Bottom of the lowest band, from local energies, in a one-dimensional lattice without a centre of inversion

A particle in the infinite continuum has H = −∇² + V, where

V = 3 C₁ − 2 C₂ + C₃ + 1.5 C₄
C₁ = cos x
C₂ = sin 2x
C₃ = cos 3x
C₄ = sin 3x

Here x is the position times the lattice's wave number b, and energies are in units of ħ²b²/2m. Bound the least energy E₀, which is measured from V's mean.

Bounds are rounded outwards (lower ones down, upper ones up). Percentages come from the printed numbers.

Term by term V ≥ −(3×1 + 2×1 + 1×1 + 1.5×1) = −7.5, and subdividing the cell proves V ≥ v = −5.97. To improve on E₀ ≥ −5.97, write H = (∇ + ∇S)†·(∇ + ∇S) + ε, with S real and periodic. Here ε = V + ∇²S − |∇S|² is the local energy of exp(−S). The first term is nonnegative and annihilates exp(−S), so min ε ≤ E₀ ≤ max ε (Barta).

Build S from C₁, C₂, C₃ and C₄. Each symmetrized wave C below has −∇²C = tC, so its coefficient in ∇Cᵢ·∇Cⱼ is that in CᵢCⱼ times (tᵢ + tⱼ − t)/2.

wave | t | size at most
C₁ | 1 | 1
C₂ | 4 | 1
C₃ | 9 | 1
C₄ | 9 | 1
C₅ = sin x | 1 | 1
C₆ = cos 2x | 4 | 1
C₇ = cos 4x | 16 | 1
C₈ = sin 4x | 16 | 1
C₉ = cos 5x | 25 | 1
C₁₀ = sin 5x | 25 | 1
C₁₁ = cos 6x | 36 | 1
C₁₂ = sin 6x | 36 | 1

C₁² = 1/2 + (1/2) C₆, so |∇C₁|² = 1/2 − (1/2) C₆
C₁C₂ = (1/2) C₅ + (1/2) C₄, so ∇C₁·∇C₂ = C₅ − C₄
C₁C₃ = (1/2) C₆ + (1/2) C₇, so ∇C₁·∇C₃ = (3/2) C₆ − (3/2) C₇
C₁C₄ = (1/2) C₂ + (1/2) C₈, so ∇C₁·∇C₄ = (3/2) C₂ − (3/2) C₈
C₂² = 1/2 − (1/2) C₇, so |∇C₂|² = 2 + 2 C₇
C₂C₃ = −(1/2) C₅ + (1/2) C₁₀, so ∇C₂·∇C₃ = −3 C₅ − 3 C₁₀
C₂C₄ = (1/2) C₁ − (1/2) C₉, so ∇C₂·∇C₄ = 3 C₁ + 3 C₉
C₃² = 1/2 + (1/2) C₁₁, so |∇C₃|² = 9/2 − (9/2) C₁₁
C₃C₄ = (1/2) C₁₂, so ∇C₃·∇C₄ = −(9/2) C₁₂
C₄² = 1/2 − (1/2) C₁₁, so |∇C₄|² = 9/2 + (9/2) C₁₁

For S = s₁C₁ + s₂C₂ + s₃C₃ + s₄C₄, ε has mean −0.5 s₁² − 2 s₂² − 4.5 s₃² − 4.5 s₄², and its terms include C₁ times 3 − s₁ − 6 s₂s₄, C₂ times −2 − 4 s₂ − 3 s₁s₄, C₃ times 1 − 9 s₃ and C₄ times 1.5 − 9 s₄ + 2 s₁s₂.

The coefficients 3, −0.5, 1/9 and 1/6 would make ∇²S cancel V. Tuned for a term-by-term estimate, S = 0.83 C₁ − 0.5 C₂ + 0.11 C₃ gives
ε = −0.8989 + 2.17 C₁ + 0.01 C₃ + 0.67 C₄ + 0.5 C₅ + 0.07055 C₆ − 0.2261 C₇ − 0.33 C₁₀ + 0.05445 C₁₁.
The waves add up to at most 4.032 in size, so E₀ ≥ −4.94.

Tuned for the true minimum, S = 1.2 C₁ − 0.58 C₂ + 0.1 C₃ − 0.02 C₄ gives
ε = −1.4396 + 1.7304 C₁ + 0.392 C₂ + 0.1 C₃ + 0.288 C₄ + 1.044 C₅ + 0.36 C₆ − 0.3128 C₇ − 0.072 C₈ − 0.0696 C₉ − 0.348 C₁₀ + 0.0432 C₁₁ − 0.018 C₁₂.
At x = π, ε ≈ −3.11, and subdivision proves −3.12 ≤ ε ≤ 1.7 everywhere.

Since min ε is concave in S, it can be maximized numerically, and then proved by subdivision. The listed waves join S in order of their terms' sizes in the last ε above. The shortfall is measured from the upper end of −2.9634408 ≤ E₀ ≤ −2.9634407, which Ritz's method and a Schur complement give in 53 fully symmetric functions (the ground state is positive, so it has that symmetry).

waves in S | rounded coefficients of C₁, C₂, C₃, C₄ | E₀ ≥ | relative shortfall | time
C₁, C₂, C₃ and C₄ | 1.3, −0.58, 0.09, −0.03 | −3.078 | 3.9% | 12 ms
+ C₅, C₆ | 1.4, −0.42, 0.04, −0.03 | −2.998 | 1.2% | 12 ms
+ C₇, C₈, C₁₀ | 2.1, −0.22, 0.14, 0.06 | −2.9647 | 0.042% | 41 ms
+ C₉, C₁₁, C₁₂ | 2.0, −0.21, 0.12, 0.06 | −2.9645 | 0.036% | 51 ms
+ 12 more from the previous row's ε | 2.2, −0.18, 0.16, 0.08 | −2.963464 | 0.00079% | 0.1 s

Add one wave to C₁, C₂, C₃ and C₄ and optimize again, for six of the eight others. C₅ with a rounded coefficient of 0.53 gives E₀ ≥ −3.027 (removing 45% of the shortfall), C₆ with −0.18 gives −3.038 (35%), C₇ with 0.022 gives −3.032 (40%), C₈ with 0.020 gives −3.046 (28%) and C₁₀ with −0.0049 gives −3.029 (43%). C₉ removes little or nothing.

Second-order perturbation theory gives −3²×(1/2)/1 − 2²×(1/2)/4 − 1²×(1/2)/9 − 1.5²×(1/2)/9 ≈ −5.181, which is provably too low, by about 75% of |E₀|.